Ground state of a quantum tree with three Dirichlet ends

The wires are AB, BC, GH, HJ of length 1; BE, CD, HI, CO, GO, JO of length 2; EF, EG, JK of length 3. On each, the Hamiltonian is −d²/dx². At an end marked O, ψ = 0. At the vertices A to K, ψ is continuous and its outgoing slopes add up to zero. Bound the lowest level λ₁.

Bounds are rounded outwards (lower ones down, upper ones up), and the tabulated energies are rounded up. Gaps come from the printed bounds.

The total length is 25, and cutting AB, CD, EF, HI or JK would isolate a part from O, so rearrangement onto an interval with one free end gives λ₁ ≥ π²/2500 ≥ 0.00394.

The torsion function w solves −w″ = 1. Its vertex values, named after the vertices, obey Σ(own − neighbour's)/ℓ = Σℓ/2, summed over a vertex's wires, of lengths ℓ:

2A − 2B = 1
−2A + 5B − 2C − E = 4
−2B + 4C − D = 5
−C + D = 2
−3B + 7E − 2F − 2G = 24
−2E + 2F = 9
−2E + 11G − 6H = 18
−2G + 5H − I − 2J = 4
−H + I = 2
−6H + 11J − 2K = 18
−2J + 2K = 9

So (A, B, C, D, E, F, G, H, I, J, K) = (297, 290, 226, 254, 348, 411, 204, 216, 244, 186, 249)/14.

wire | ℓ | w, with x from the first end | maximum | ∫w | ∫w²
AB | 1 | 297/14 − x²/2 | 297/14 at A | 442/21 | 443.0
BC | 1 | 145/7 − 57x/14 − x²/2 | 145/7 at B | 18.51 | 344.4
BE | 2 | 145/7 + 43x/14 − x²/2 | 174/7 at E | 971/21 | 1071.9
CD | 2 | 113/7 + 2x − x²/2 | 127/7 at D | 734/21 | 611.5
EF | 3 | 174/7 + 3x − x²/2 | 411/14 at F | 585/7 | 2333.5
EG | 3 | 174/7 − 27x/14 − x²/2 | 174/7 at E | 1719/28 | 1283.1
GH | 1 | 102/7 + 19x/14 − x²/2 | 108/7 at H | 181/12 | 227.6
HI | 2 | 108/7 + 2x − x²/2 | 122/7 at I | 704/21 | 562.6
HJ | 1 | 108/7 − 23x/14 − x²/2 | 108/7 at H | 14.44 | 208.9
JK | 3 | 93/7 + 3x − x²/2 | 249/14 at K | 342/7 | 801.1
CO | 2 | 113/7 − 99x/14 − x²/2 | 113/7 at C | 353/21 | 184.8
GO | 2 | 102/7 − 44x/7 − x²/2 | 102/7 at G | 320/21 | 151.5
JO | 2 | 93/7 − 79x/14 − x²/2 | 93/7 at J | 293/21 | 126.8

For a positive function, the least value of −w″/w is a lower bound (Barta), so λ₁ ≥ 1/max w ≥ 0.03406. As a trial state, w gives λ₁ ≤ ∫w/∫w² ≈ 423.6/8351, at most 0.05073.

Grounding one more vertex (ψ = 0 there) gives a lowest level of at most λ₂. The new torsion function peaks at 19.62 for A, 593/38 for B, 218/11 for C, 616/25 for D, 363/26 for E, 15.82 for F, 81/4 for G, 609/26 for H, 1011/38 for I, 77/3 for J and 223/8 for K. With E grounded it has A = 63/10, B = 29/5, C = 31/5, D = 41/5, F = 9/2, G = 90/13, H = 126/13, I = 152/13, J = 123/13, K = 363/26 and peaks at K, so Barta gives λ₂ ≥ 0.0716.

With more digits, the energy of w is 423.62/8350.8 ≈ 0.050728, and its variance is 25/8350.8 − 0.050728² ≈ 0.0004204. Temple's bound is 0.050728 − 0.0004204/(0.0716 − 0.050728), so λ₁ ≥ 0.03058, no better than Barta's 0.03406. Each further step solves −v″ = w and replaces w by v. The table gives its energy and variance, and Temple's bound both with λ₂ ≥ 0.0716 and with λ₂ ≥ 0.105, which an exact count of levels proves.

step | upper | variance | lower, with 0.0716 | with 0.105 | smaller gap/upper | time so far
1 | 0.05073 | 0.0004204 | 0.03058 | 0.04298 | 15% | <1 ms
2 | 0.049093 | 2.124×10⁻⁵ | 0.04814 | 0.04871 | 0.78% | 3 ms
3 | 0.0488336 | 3.86×10⁻⁶ | 0.048664 | 0.048764 | 0.14% | 5 ms
4 | 0.048782 | 7.9×10⁻⁷ | 0.048747 | 0.048767 | 0.031% | 7 ms